Casimir bounds for a Heisenberg magnet on a hexagon

Site i has spin sᵢ and spin vector Sᵢ (ħ = 1). Enclose the lowest eigenvalue E₀ of
  (a) H = 3S₁·S₂ + 3S₁·S₆ + 3S₂·S₃ + 2S₃·S₄ + S₄·S₅ + 2S₅·S₆, with all spins 1/2
  (b) H = S₁·S₂ + S₁·S₆ + S₂·S₃ + S₃·S₄ + S₄·S₅ + S₅·S₆, with all spins 1/2
  (c) H = S₁·S₂ + S₁·S₆ + S₂·S₃ + S₃·S₄ + S₄·S₅ + S₅·S₆, with all spins 1
  (d) H = S₁·S₂ + S₁·S₆ + S₂·S₃ + S₃·S₄ + S₄·S₅ + S₅·S₆, with all spins 3/2

Bounds are rounded outwards (lower ones down, upper ones up). Percentages come from the rounded numbers as printed.

(a) Giving each term its own lowest eigenvalue, E₀ ≥ −21/2. Larger blocks can do better, and the addition of angular momenta solves some of them.

If the spins of two groups of sites add up to p ≥ q, the scalar product of their spin vectors is at least −q(p + 1). Allowing stars (a site with some of its neighbours), write H as the sum of the left sides in
  S₁·(S₂ + S₆) ≥ −(1/2)·2 = −1
  2S₂·(S₁ + S₃) ≥ −2·(1/2)·2 = −2
  S₃·(S₂ + S₄) ≥ −1
  S₄·(S₃ + S₅) ≥ −1
  2S₆·(S₁ + S₅) ≥ −2
The shared terms add up: 1 + 2 = 3 for S₁·S₂, S₁·S₆; 2 + 1 = 3 for S₂·S₃; 1 + 1 = 2 for S₃·S₄. So E₀ ≥ −7.

For an upper bound, take 3a + 3b − c, where a = (1,2)(3,4)(5,6), b = (1,6)(2,3)(4,5), c = (1,4)(2,5)(3,6) are products of singlets (↑↓ − ↓↑)/√2. Between two of them, Sᵢ·Sⱼ is −3/4 or 3/4 times the overlap if their bonds link i to j in an odd or even number of steps, and otherwise 0. So
  ⟨a|H|a⟩ = (3/4)(−3 − 2 − 2) = −21/4
  ⟨a|b⟩ = 1/4, ⟨a|H|b⟩ = (3/16)(−3 − 3 − 3 − 2 − 1 − 2) = −21/8
  ⟨a|c⟩ = −1/4, ⟨a|H|c⟩ = (−3/16)(−3 − 3 − 3 − 2 − 1 − 2) = 21/8
  ⟨b|H|b⟩ = (3/4)(−3 − 3 − 1) = −21/4
  ⟨b|c⟩ = −1/4, ⟨b|H|c⟩ = (−3/16)(−3 − 3 − 3 − 2 − 1 − 2) = 21/8
  ⟨c|H|c⟩ = (3/4)(0) = 0
and ⟨H⟩ = [9·(−21/4) + 18·(−21/8) − 6·(21/8) + 9·(−21/4) − 6·(21/8)]/[9 + 18·(1/4) − 6·(−1/4) + 9 − 6·(−1/4) + 1] = −693/106 ≤ −6.5377.

Hence −7 ≤ E₀ ≤ −6.5377, a gap of 7.1% of the trial energy's depth below the spectrum's mean (at 0). Numerically (uncertified) E₀ ≈ −6.5532, so the lower bound has 97% of the slack.

(b) Term by term, E₀ ≥ −9/2.

Allowing stars, write H as the sum of the left sides in
  S₂·(S₁ + S₃) ≥ −1
  S₄·(S₃ + S₅) ≥ −1
  S₆·(S₁ + S₅) ≥ −1
So E₀ ≥ −3.

For an upper bound, take 3a + 3b − c, where a = (1,2)(3,4)(5,6), b = (1,6)(2,3)(4,5), c = (1,4)(2,5)(3,6). So
  ⟨a|H|a⟩ = (3/4)(−1 − 1 − 1) = −9/4
  ⟨a|b⟩ = 1/4, ⟨a|H|b⟩ = (3/16)(−1 − 1 − 1 − 1 − 1 − 1) = −9/8
  ⟨a|c⟩ = −1/4, ⟨a|H|c⟩ = (−3/16)(−1 − 1 − 1 − 1 − 1 − 1) = 9/8
  ⟨b|H|b⟩ = (3/4)(−1 − 1 − 1) = −9/4
  ⟨b|c⟩ = −1/4, ⟨b|H|c⟩ = (−3/16)(−1 − 1 − 1 − 1 − 1 − 1) = 9/8
  ⟨c|H|c⟩ = (3/4)(0) = 0
and ⟨H⟩ = [9·(−9/4) + 18·(−9/8) − 6·(9/8) + 9·(−9/4) − 6·(9/8)]/[9 + 18·(1/4) − 6·(−1/4) + 9 − 6·(−1/4) + 1] = −297/106 ≤ −2.8018.

Hence −3 ≤ E₀ ≤ −2.8018, a gap of 7.1% of the trial energy's depth below the spectrum's mean (at 0). Numerically E₀ ≈ −2.8028, so the lower bound has over 99% of the slack.

(c) Term by term, E₀ ≥ −12.

Allowing stars, write H as the sum of the left sides in
  S₂·(S₁ + S₃) ≥ −1·3 = −3
  S₄·(S₃ + S₅) ≥ −3
  S₆·(S₁ + S₅) ≥ −3
So E₀ ≥ −9.

For an upper bound, take the state with
  S₂ + S₄ + S₆ (spin 3) and S₁ + S₃ + S₅ (spin 3) coupled to spin 0, with scalar product −12
In a group of sites at its largest spin p, Sᵢ acts as sᵢ/p times the group's spin, and an inner bond gives sᵢsⱼ. This gives ⟨H⟩ = −4/3 − 4/3 − 4/3 − 4/3 − 4/3 − 4/3 = −8.

Hence −9 ≤ E₀ ≤ −8, a gap of 13% of the trial energy's depth below the spectrum's mean (at 0). Numerically E₀ ≈ −8.6174, so the upper bound has 62% of the slack.

(d) Term by term, E₀ ≥ −45/2.

Allowing stars, write H as the sum of the left sides in
  S₂·(S₁ + S₃) ≥ −(3/2)·4 = −6
  S₄·(S₃ + S₅) ≥ −6
  S₆·(S₁ + S₅) ≥ −6
So E₀ ≥ −18.

For an upper bound, take the state with
  S₂ + S₄ + S₆ (spin 9/2) and S₁ + S₃ + S₅ (spin 9/2) coupled to spin 0, with scalar product −99/4
This gives ⟨H⟩ = −11/4 − 11/4 − 11/4 − 11/4 − 11/4 − 11/4 = −33/2 = −16.5.

Hence −18 ≤ E₀ ≤ −16.5, a gap of 9.1% of the trial energy's depth below the spectrum's mean (at 0). Numerically E₀ ≈ −17.3928, so the upper bound has 60% of the slack.